The hyperfine ground state of an organic triplet with 14 nuclei

A spin 1, S₁, has H = Σ A S₁·I (model values, MHz) with 2 × ¹H (I = 1/2, A = 30), 4 × ¹H (I = 1/2, A = 20), 2 × ¹H (I = 1/2, A = 12), 2 × ¹H (I = 1/2, A = 1) and 4 × ¹H (I = 1/2, A = −60). Bound the lowest energy E₀.

Bounds are rounded outwards (lower ones down, upper ones up), term by term in the sums for δ. Errors come from the printed bounds.

E₀ is at least the sum of the minima of H's parts, and for spins a ≤ b a dot product lies between −a(b+1) and ab. Nucleus by nucleus, E₀ ≥ −2×30×(1/2)×(1 + 1) − 4×20×(1/2)×(1 + 1) − 2×12×(1/2)×(1 + 1) − 2×1×(1/2)×(1 + 1) − 4×60×1×(1/2) = −286.

Call the groups' total spins S₂ to S₆. A star of bonds has no sign problem, so by Perron–Frobenius the ground state has each at its largest size, K = 2×1/2 = 1 for S₂, 4×1/2 = 2 for S₃, 2×1/2 = 1 for S₄, 2×1/2 = 1 for S₅ and 4×1/2 = 2 for S₆. Lieb–Mattis gives its total spin, S = |1 + 2 + 1 + 1 − 2 − 1| = 2. The collinear state gives E₀ ≤ −1×(30×1 + 20×2 + 12×1 + 1×1 + 60×2) = −203, and group by group E₀ ≥ −30×1×(1 + 1) − 20×1×(2 + 1) − 12×1×(1 + 1) − 1×1×(1 + 1) − 60×1×2 = −266.

Slice the couplings into nested layers, each with one coupling to a sum of spins S(…):
  10 S₁·S₂ ≥ −10×1×(1 + 1) = −20
  8 S₁·S(2,3) ≥ −8×1×(3 + 1) = −32
  11 S₁·S(2,3,4) ≥ −11×1×(4 + 1) = −55
  S₁·S(2,3,4,5) ≥ −1×1×(5 + 1) = −6
  −60 S₁·S₆ ≥ −60×1×2 = −120
So E₀ ≥ −233.

The negative couplings give at least −120, and the positive ones can be treated better. Split S₁ into 2 spins 1/2, and minimize each alone. For spin 1/2 and A > 0 the ground state has every group up and the central spin down, mixed with single flip-flops. Its energy is −ΣAK/2 − δ, where the secular equation reads δ = Σ A²K/(2ΣAK + 2δ − A). Here 2ΣAK = 166 and A²K = 30²×1 = 900, 20²×2 = 800, 12²×1 = 144, 1²×1 = 1. The right side falls with δ, so upper and lower bounds alternate, starting from half the largest A:
  δ ≤ 15 gives δ ≥ 900/166 + 800/176 + 144/184 + 1/195 ≥ 5.42 + 4.54 + 0.78 + 0.005 = 10.745
  δ ≥ 10.745 gives δ ≤ 900/157.49 + 800/167.49 + 144/175.49 + 1/186.49 ≤ 5.72 + 4.78 + 0.83 + 0.006 = 11.336
  δ ≤ 11.336 gives δ ≥ 900/158.672 + 800/168.672 + 144/176.672 + 1/187.672 ≥ 5.672 + 4.742 + 0.815 + 0.005 = 11.234
  δ ≥ 11.234 gives δ ≤ 900/158.468 + 800/168.468 + 144/176.468 + 1/187.468 ≤ 5.68 + 4.749 + 0.817 + 0.006 = 11.252
So E₀ ≥ −120 − 2×(166/4 + 11.252) = −225.504.

From above, couple spins of sizes a and b to c (a ⊗ b → c), step by step. In a coupled state Sᵢ acts as gᵢS(X) (projection theorem), with g = 1 at first. Joining X to Y adds the energy G times the product S(X)·S(Y), where G = Σ A gᵢgⱼ over the bonds between them:
  Align S(1,6) to 3: g = 1/3 for spin 1 and 2/3 for spin 2, inner bonds −60×2 = −120.
  Align S(2,3,4) to 4: g = 1/4 for spin 1 and 1/2 for spin 2.
  S(1,6) with S(2,3,4), 3 ⊗ 4 → 1: product (2 − 12 − 20)/2 = −15, G = 30×(1/4)×(1/3) + 20×(1/3)×(1/2) + 12×(1/4)×(1/3) = 41/6, energy −102.5; g scales by (12 − 15)/2 = −3/2 and 5/2.
  S(1,2,3,4,6) with S₅, 1 ⊗ 1 → 2: product (6 − 2 − 2)/2 = 1, G = 1×(−1/2) = −0.5, energy −0.5.
So E₀ ≤ −120 − 102.5 − 0.5 = −223, with S = 2.

Diagonalizing 232 states certifies −224.03 ≤ E₀ ≤ −224.02 MHz. Measured from the upper end, and relative to the 21.02 that it gains below the collinear state, the errors are 295% for nuclei, 200% for groups, 43% for layers, 7.1% for δ and 4.9% for the coupled state. At total Sᶻ = 2, ⟨Sᶻ⟩ ≈ −0.523 for S₁, 0.572 for S₂, 1.275 for S₃, 0.749 for S₄, 0.996 for S₅ and −1.068 for S₆, which add up to it apart from rounding.